Quantum bond vibrations in the dication of triafulvene, C₄H₄²⁺

In a Su–Schrieffer–Heeger model without Coulomb terms, 2 π electrons in all, each of spin ½, move on 4 carbon atoms, bonded along 1–2–3–4–2. The one-electron matrix h has −t on each of the 4 bonds, and each t is the coordinate of its own untruncated oscillator, with the potential (t − 1)²/κ and the quantum ω. In units of an unstrained bond's hopping, κ = 0.6 and ω = 0.1. Enclose the ground energy E, counted from the free oscillators' zero-point energy.

Bounds are rounded outwards (lower ones down, upper ones up), and both terms of a bond's energy are rounded so as to lower it. The tables' gaps come from the printed numbers.

At t = 1, det(x + h) = (x + 1)(x³ − x² − 3x + 1). The occupied Hückel levels are −2.170, which give −4.340. A Lewis structure that doubles 1–2, at t = 1.6, gives E ≤ −1·2.6 = −2.6.

At any geometry the electrons' energy is at least −tr|X| − 2μ, with X = h − μ, and tr|X| ≤ tr(A + XA⁻¹X)/2 for every matrix A > 0. That is quadratic in the t's, so H lies above a set of softened harmonic oscillators. For μ = 0 and a diagonal A, each atom adds −A/2. A bond gains −ct², with c the mean of 1/A on its two atoms, and its ground energy is −c/(1 − κc) + (ω/2)(√(1 − κc) − 1).
A = 2, as in McClelland's bound, gives E ≥ −4·1 − 4(0.7143 + 0.0082) = −6.89. Better, take A = 1.5 on the one atom with one bond, 2 on the two atoms with two bonds and 2.5 on the one atom with three bonds:
one bond of type 1–3: c = 8/15, 1 − κc = 17/25, energy −0.7844 − 0.0088
one bond of type 2–2: c = 1/2, 1 − κc = 7/10, energy −0.7143 − 0.0082
two bonds of type 2–3: c = 9/20, 1 − κc = 73/100, energy −0.6165 − 0.0073
So E ≥ −(1·1.5 + 2·2 + 1·2.5)/2 − 1·0.7932 − 1·0.7225 − 2·0.6238 = −6.7633.

From above, relaxing the bonds to t = 1 + κp, with p the bond order, moves the levels to −2.92, at an elastic cost of 0.754. From the unrounded levels, that determinant gives E ≤ −5.0882, and mixing in states with one phonon and one electron–hole pair gives E ≤ −5.0972 (10 ms). The unrounded levels' HOMO–LUMO gap goes from 1.859 to 2.588. The tables give upper minus lower bound relative to the upper bound's gain over Hückel, here 0.7572. The choice A = |X|, with μ at the Fermi level, makes the inequality exact at one geometry. At the relaxed one its diagonal is 1.78, 2.58, 2.37, 2.37. The first two rows are worked above, and each later bound is a separate certificate with a full matrix A.
A | E ≥ | gap
a number | −6.89 | 237%
by number of bonds | −6.7633 | 220%
|X| with every t ≈ 1.33 | −5.1397 | 5.6%
|X| at the relaxed geometry | −5.1225 | 3.3%
optimized (90 ms) | −5.1224 | 3.3%

At the relaxed geometry the comparison potential touches the true one and is convex, so for classical nuclei that geometry is the global minimum (to 10⁻⁶ in energy). The optimized A leaves frequencies of 0.78, 0.82, 0.86, 0.87 times ω. Against the determinant it loses 0.0342, 0.32% of that in the potential's minimum and 99.68% in zero-point energy, while the phonon admixture gains 0.0090. Uncertified:
bonds | Hückel p | relaxed t | mean t in the lower bound
1–2 | 0.34 | 1.18 | 1.18
2–3, 2–4 | 0.64 | 1.39 | 1.39
3–4 | 0.55 | 1.34 | 1.34

one change | range of relaxed t | E ≥, relaxed A | E ≥, optimized A | E ≤ | gap
ω = 0.03 | as above | −5.0985 | −5.0985 | −5.0910 | 1.0%
ω = 0.3 | as above | −5.191 | −5.190 | −5.113 | 10%
ω = 0.5 | as above | −5.260 | −5.257 | −5.128 | 16%
ω = 1 | as above | −5.431 | −5.420 | −5.158 | 32%
κ = 0.1 | 1.03 to 1.06 | −4.4708 | −4.4708 | −4.4658 | 4.0%
κ = 0.2 | 1.07 to 1.13 | −4.6012 | −4.6012 | −4.5917 | 3.8%
κ = 0.3 | 1.10 to 1.19 | −4.732 | −4.732 | −4.717 | 4.0%
κ = 1.2 | 1.31 to 1.79 | −5.906 | −5.906 | −5.862 | 2.9%
κ = 1.5 | 1.36 to 1.99 | −6.298 | −6.298 | −6.247 | 2.7%